Quenched free energy of a disordered helix–coil chain

In this Zimm–Bragg model each unit of an infinite polymer is coil or helix. A step adds a unit, with weight u if coil or v if helix, times x unless it is the first unit of a helix. Steps are independently of type A with (u, v) = (1, 4) or B with (u, v) = (4, 1), equally likely, and x = 3 throughout. Bound γ = lim ⟨ln Z⟩/N = −βf per step.

Bounds are rounded outwards (lower ones down, upper ones up), as are the least and greatest ratios below. Gaps come from the printed numbers.

The state is the last unit, coil or helix. From the old state (row) to the new (column), the transfer matrices are A = [3 4; 3 12] and B = [12 1; 12 3].

By Jensen, averaging Z itself bounds γ from above: (1/2)A + (1/2)B = [15 5; 15 15]/2 has the characteristic polynomial 2λ² − 30λ + 75 and top eigenvalue (15 + 5√3)/2 ≈ 11.8301, so γ ≤ 2.4707. Multiplying each type's matrix by some c > 0 only adds ⟨ln c⟩ to γ, but can improve this annealed bound (Morita). Here that gains nothing. Such weights on runs of 2, 3 and 4 steps give 2.46613, 2.4659916 and 2.4659873. From below, ln Z is convex in the entries' logarithms, so each entry may be replaced by its geometric mean: [6 2; 6 6] has eigenvalue 9.4641, and γ ≥ 2.2475.

End the product of matrices with the column e = (1, 2), which doesn't change γ. A step M after the k steps W multiplies Z by a weighted mean of the ratios of WMe's components to We's, whatever came earlier. So the mean logarithms of the least and greatest ratio bound γ.
k = 0: Ae = (11, 27): 11 to 27/2; Be = (14, 18): 9 to 14. So (1/2) ln 11 + (1/2) ln 9 ≤ γ ≤ (1/2) ln(27/2) + (1/2) ln 14, or 2.297 ≤ γ ≤ 2.621.
k = 1: AAe = (141, 357): 141/11 to 119/9; ABe = (114, 258): 86/9 to 114/11; BAe = (159, 213): 159/14 to 71/6; BBe = (186, 222): 37/3 to 93/7. So (1/4) ln(141/11) + (1/4) ln(86/9) + (1/4) ln(159/14) + (1/4) ln(37/3) ≤ γ ≤ (1/4) ln(119/9) + (1/4) ln(114/11) + (1/4) ln(71/6) + (1/4) ln(93/7), or 2.437 ≤ γ ≤ 2.495.
k = 2: AAAe = (1851, 4707): 617/47 to 13.185; AABe = (1374, 3438): 9.630 to 458/47; ABAe = (1329, 3033): 443/38 to 1011/86; ABBe = (1446, 3222): 537/43 to 241/19; BAAe = (2049, 2763): 683/53 to 921/71; BABe = (1626, 2142): 714/71 to 542/53; BBAe = (2121, 2547): 707/62 to 849/74; BBBe = (2454, 2898): 483/37 to 409/31. The unrounded ratios give 2.460 ≤ γ ≤ 2.471.
k = 3: AAAAe = (24381, 62037): 13.171 to 13.180; AAABe = (17874, 45378): 9.640 to 9.657; AABAe = (16119, 40383): 11.731 to 11.747; AABBe = (17226, 43002): 12.507 to 12.538; ABAAe = (17199, 39303): 12.941 to 12.959; ABABe = (13446, 30582): 10.083 to 10.118; ABBAe = (16551, 36927): 11.446 to 11.461; ABBBe = (18954, 42138): 13.078 to 13.108; BAAAe = (26919, 36333): 13.137 to 13.150; BAABe = (19926, 26802): 9.700 to 9.725; BABAe = (18981, 25047): 11.673 to 11.694; BABBe = (20574, 27018): 12.613 to 12.654; BBAAe = (27351, 32877): 12.895 to 12.909; BBABe = (21654, 25938): 10.183 to 10.210; BBBAe = (27999, 33093): 11.409 to 11.420; BBBBe = (32346, 38142): 13.161 to 13.181. The unrounded ratios give 2.4651 ≤ γ ≤ 2.4669.

Gaps are relative to the plain annealed bound's excess over the last row's midpoint, 0.0047.
k | sequences | γ ≥ | γ ≤ | gap | time
3 | 16 | 2.4651 | 2.4669 | 38% | <0.01 s
4 | 32 | 2.46583 | 2.46615 | 6.8% | <0.01 s
5 | 64 | 2.465959 | 2.466015 | 1.2% | <0.01 s
6 | 128 | 2.4659823 | 2.4659920 | 0.21% | <0.01 s
7 | 256 | 2.4659862 | 2.4659880 | 0.038% | <0.01 s
8 | 512 | 2.46598698 | 2.46598729 | 0.0066% | <0.01 s

The periodic chain AB = [84 15; 180 39] grows at 2.3859 per step, below γ. Long pure stretches, with eigenvalues (15 + √129)/2 and (15 + √129)/2, give 2.5786, above γ.